Completing the square for He₄H⁸⁺ as a piece of the square lattice

Nuclei 1–5, of charges 2, 2, 1, 2, 2, are fixed in the xy plane at (0,0), (0,1), (1,1), (2,1) and (2,2), in units of 0.6. An electron in ℝ³, at distances r₁, …, r₅ from them, has H = −½Δ − 2/r₁ − 2/r₂ − 1/r₃ − 2/r₄ − 2/r₅ in atomic units. We bound its ground energy E from below by an inequality that holds point by point.

Bounds are rounded outwards (lower ones down, upper ones up). Gaps, and the percentages of them closed, come from the printed numbers.

For any real vector field F, ‖∇ψ + Fψ‖² ≥ 0 shows that E is at least the infimum of W = V + ½div F − ½|F|², V being H's potential. With unit vectors uᵢ pointing away from the nuclei, div uᵢ = 2/rᵢ. So F = 2u₁ + 2u₂ + u₃ + 2u₄ + 2u₅ cancels V exactly, but reaches |F| = 9 far away and proves only E ≥ −40.5.

The point group C₂h makes the sites within {1,5} and {2,4} equivalent. The distances are
site | to 1 | to 2 | to 3 | to 4 | to 5
1 | 0 | 0.6 | 0.849 | 1.34 | 1.70
2 | 0.6 | 0 | 0.6 | 1.2 | 1.34
3 | 0.849 | 0.6 | 0 | 0.6 | 0.849

Keep those cusps but let F = Σ fᵢuᵢ weaken with tᵢ = rᵢ/(rᵢ + 0.8). Then V + ½div F = Σ [(fᵢ − Zᵢ)/rᵢ + ½uᵢ·∇fᵢ], Zᵢ being the charges. Tuning the coefficients, and then searching among round ones nearby, gives
f₁ = 2 − 2.5t₁ − 5t₁² + 2t₁t₂ + t₁t₃ + t₁t₄,
f₂ = 2 − 3t₂ − 3t₂² + 3.5t₂t₁ + t₂t₃ + t₂t₄ + 2t₂t₅,
f₃ = 1 − 3.5t₃ − 2t₃² + 1.5t₃(t₁+t₅) + t₃(t₂+t₄),
and the others by symmetry. Far away every t is 1, so Σ fᵢ = 2×(−1.5) + 2×3.5 + 0.5 = 4.5 and W = −10.125. At some nearer points, in floating point, with W from the two rounded columns before it:
point | all tᵢ | all fᵢ | V + ½div F | ½F² | W
midway 1–2 | 0.27 0.27 0.46 0.61 0.65 | 1.39 1.86 0.02 1.23 −0.49 | −9.107 | 0.461 | −9.568
midway 2–3 | 0.46 0.27 0.27 0.53 0.57 | 0.43 1.93 0.54 1.41 −0.17 | −9.956 | 0.165 | −10.121
midway 1–3 | 0.35 0.35 0.35 0.54 0.61 | 1.08 1.75 0.35 1.41 −0.33 | −9.966 | 0.653 | −10.619
midway 1–4 | 0.46 0.46 0.27 0.46 0.57 | 0.57 1.59 0.57 1.67 −0.15 | −9.397 | 1.499 | −10.896
0.8 beyond 1, seen from the centroid | 0.50 0.62 0.67 0.73 0.76 | 0.82 1.88 −0.09 1.83 −0.68 | −3.456 | 6.568 | −10.024
At a nucleus W stays finite, but can depend on the direction of approach: −9.67 ± 0.73 at 1, −9.89 ± 1.19 at 2 and −11.33 at 3. The lowest value that a search finds is −11.404, at the distances 0.63, 0.39, 0.66, 1.2, 1.4 from the nuclei. Points prove nothing between them, so interval arithmetic covers space, up to symmetry, with about 50000 boxes, and proves W ≥ −11.41 in all of them and beyond. Hence E ≥ −11.41.

W is concave in the coefficients, so tuning them is a convex problem. The proved floors below come from unrounded coefficients, tuned with a penalty on their size and a margin far away to spare boxes; the last column is the optimum without those, on sample points and uncertified. If ten million boxes give no proof, the penalty is raised, and the table counts only the last try. Gaps are measured from the top of −10.788 ≤ E ≤ −10.777, which 14 Sturmian shells give in 1.7 s.
terms in fᵢ | coefficients | E ≥ | gap/(−E) | boxes | time | optimum
tᵢ | 3 | −15.1 | 40% | 9000 | 0.6 s | −15.0
up to tᵢ² | 6 | −12.7 | 18% | 90000 | 0.5 s | −12.7
up to tᵢ⁴ | 12 | −12.4 | 15% | 2000000 | 3.8 s | −12.2
up to tᵢ², tᵢtⱼ | 16 | −10.99 | 2.0% | 6000000 | 35 s | −10.96
up to tᵢ³, tᵢtⱼ | 19 | −10.96 | 1.7% | 3000000 | 20 s | −10.93
up to tᵢ⁴, tᵢtⱼ, tᵢ²tⱼ, tᵢtⱼ² | 42 | −10.92 | 1.3% | 2000000 | 12 s | −10.83

From the optimum −12.7, two more powers of tᵢ close 26% of the gap, and the products tᵢtⱼ instead close 90%. Leaving out one product and its symmetric partners lowers the optimum −10.96 to −11.20 for t₁t₂ (0.6 apart), −11.15 for t₁t₄ (1.34 apart), −11.07 for t₂t₃ (0.6 apart) and −11.04 for t₂t₄ (1.2 apart), but widens the fourth row's optimal gap by under a fifth for t₁t₃ (0.849 apart) or t₁t₅ (1.70 apart).